A lower bound from overlapping impurity models for dibenz[a,c]anthracene in the Hubbard model

The molecule is C₂₂H₁₄, with the SMILES c1ccc2cc3c4ccccc4c4ccccc4c3cc2c1. Its 22 carbons, numbered in that order, have one π orbital each, and the 26 bonds are 1–2–…–22, 1–22, 4–21, 6–19, 7–12 and 13–18. The Hamiltonian is H = −t Σ hᵢⱼ + U Σ nᵢ↑nᵢ↓, where hᵢⱼ = Σσ (c†ᵢσ cⱼσ + h.c.) hops along a bond. Here t = 1 and U = 3, so energies are in units of t.

We bound E₀, the lowest energy of this finite lattice model with 22 π electrons, by writing H as small impurity models plus free electrons.

Bounds are rounded outwards (lower ones down, upper ones up). Gaps and their percentages come from the printed numbers.

The Hückel levels are ±2.559, ±2.222, ±1.971, ±1.722, ±1.380, ±1.316, ±1.202, ±1.095, ±0.791, ±0.714 and ±0.499, so 22 free electrons close a shell below a gap of 0.998. The best determinant found, which breaks spin symmetry with |n↑ − n↓| up to 0.62, gives −15.129 and a matrix-product state of bond dimension 320 gives E₀ ≤ −17.608. The difference, 2.479, serves as the correlation energy.

Let P be the spin-summed density matrix of free electrons at a temperature τ. For τ = 0.7, the best of seven tried for single atoms, the chemical potential is 0.00 and the occupations, each rounded from its full value, are 1.95, 1.92, 1.89, 1.84, 1.76, 1.74, 1.70, 1.65, 1.51, 1.47, 1.34, 0.66, 0.53, 0.49, 0.35, 0.30, 0.26, 0.24, 0.16, 0.11, 0.08 and 0.05. In P, atom i is tied to just one other orbital, its bath fᵢ ∝ Σ Pᵢⱼcⱼ over j ≠ i. Since 3n↑n↓ = 1.5(n − 1)² + 1.5(n − 1), we take from H, for each atom, the two-orbital piece 1.5(nᵢ − 1)² − vΣσ(c†ᵢσfᵢσ + h.c.), with fᵢ normalized. What remains has no interaction, and the lowest energies of all the parts add up to a lower bound, although the fᵢ overlap. A piece's lowest energy is 0.75 − √(0.5625 + 4v²). Below, fᵢ is row i of 100P, rounded and without its smallest entries, for the first of the equivalent atoms; v is tuned; and the slack is the piece's mean in the symmetry-averaged trial state less its bound.

atoms | fᵢ ∝ | v | energy ≥ | slack
1, 2 | 51c₂₂ + 50c₂ − 9c₄ − 5c₂₀ | 0.57 | −0.6146 | 0.081
3, 22 | 51c₂ + 46c₄ − 10c₂₂ − 4c₆ − 3c₂₀ | 0.51 | −0.5161 | 0.092
4, 21 | 46c₃ + 46c₅ + 42c₂₁ − 9c₁ − 8c₁₉ − 4c₇ | 0.71 | −0.8559 | 0.100
5, 20 | 47c₆ + 46c₄ − 9c₂₀ − 5c₂ − 5c₈ − 4c₁₂ − 3c₁₈ − 3c₂₂ | 0.47 | −0.4526 | 0.111
6, 19 | 47c₅ + 43c₁₉ + 42c₇ − 8c₂₁ − 7c₁₃ − 4c₃ − 4c₉ − 4c₁₇ − 3c₁₁ | 0.61 | −0.6821 | 0.115
7, 18 | 47c₈ + 43c₁₂ + 42c₆ − 10c₁₀ − 7c₁₈ − 4c₄ − 4c₁₄ − 3c₂₀ | 0.61 | −0.6821 | 0.111
8, 17 | 51c₉ + 47c₇ − 10c₁₁ − 5c₅ − 4c₁₉ − 3c₁₃ | 0.55 | −0.5814 | 0.083
9, 16 | 51c₈ + 50c₁₀ − 10c₁₂ − 4c₆ | 0.56 | −0.5980 | 0.079
10, 15 | 51c₁₁ + 50c₉ − 10c₇ − 4c₁₃ | 0.57 | −0.6146 | 0.079
11, 14 | 51c₁₀ + 47c₁₂ − 10c₈ − 5c₁₄ − 4c₁₈ − 3c₆ | 0.54 | −0.5649 | 0.084
12, 13 | 47c₁₁ + 43c₇ + 42c₁₃ − 10c₉ − 7c₁₉ − 4c₅ − 4c₁₅ − 3c₁₇ | 0.61 | −0.6821 | 0.111

The 22 pieces add up to at least −13.6888. H's one-body matrix less theirs has eigenvalues e = ±1.092, ±0.718, ±0.555, ±0.381, ±0.215, ±0.159, ±0.089, ±0.088, ±0.010, ±0.002 and ±0.001, and the remainder is Σ e(n − 1) over those orbitals. With 22 electrons Σ e(n − 1) is at least −6.621, so E₀ ≥ −6.621 − 13.6888 = −20.3098. The 22 pieces' slacks add up to 2.092, which is 77% of the 2.7018 between this and the upper bound. The pieces take so much hopping that the gap at the Fermi level shrinks from 0.998 to almost nothing in the remainder.

With P unrounded, τ sets how far the baths reach. A piece can also be a bond with its baths (orthogonalized to it and each other), any one-body terms and tuned shares of U. Each bound is found and verified in about 0.3 s for atoms and 1.5 s for bonds, and gaps are shares of the correlation energy.

τ | neighbours' share of Σ Pᵢⱼ², i ≠ j | E₀ ≥ from 22 atoms | gap | E₀ ≥ from 26 bonds | gap
0.1 | 86% | −22.130 | 182% | −19.810 | 89%
0.2 | 87% | −21.783 | 168% | −19.607 | 81%
0.3 | 90% | −21.275 | 148% | −19.291 | 68%
0.5 | 95% | −20.577 | 120% | −18.869 | 51%
0.7 | 97% | −20.337 | 110% | −18.672 | 43%
1 | 99% | −20.356 | 111% | −18.594 | 40%
2 | 99.9% | −20.708 | 125% | −18.985 | 56%

Without baths, the bounds and gaps are −30.942 (538%) for atoms, −27.118 (384%) for bonds, −22.472 (196%) for triples and −19.843 (90%) for connected sets of four. At best, −18.594 ≤ E₀ ≤ −17.608. At other U, the best of those temperatures give:

U | best determinant | E₀ ≤ | τ | E₀ ≥ from atoms | gap | τ | E₀ ≥ from bonds | gap
1 | −25.441 | −25.782 | 0.3 | −26.411 | 184% | 0.2 | −26.012 | 67%
2 | −19.941 | −21.329 | 0.5 | −23.057 | 124% | 0.7 | −21.992 | 48%
4 | −11.975 | −14.627 | 1 | −18.014 | 128% | 1 | −15.845 | 46%
8 | −6.357 | −8.196 | 2 | −11.709 | 191% | 2 | −9.348 | 63%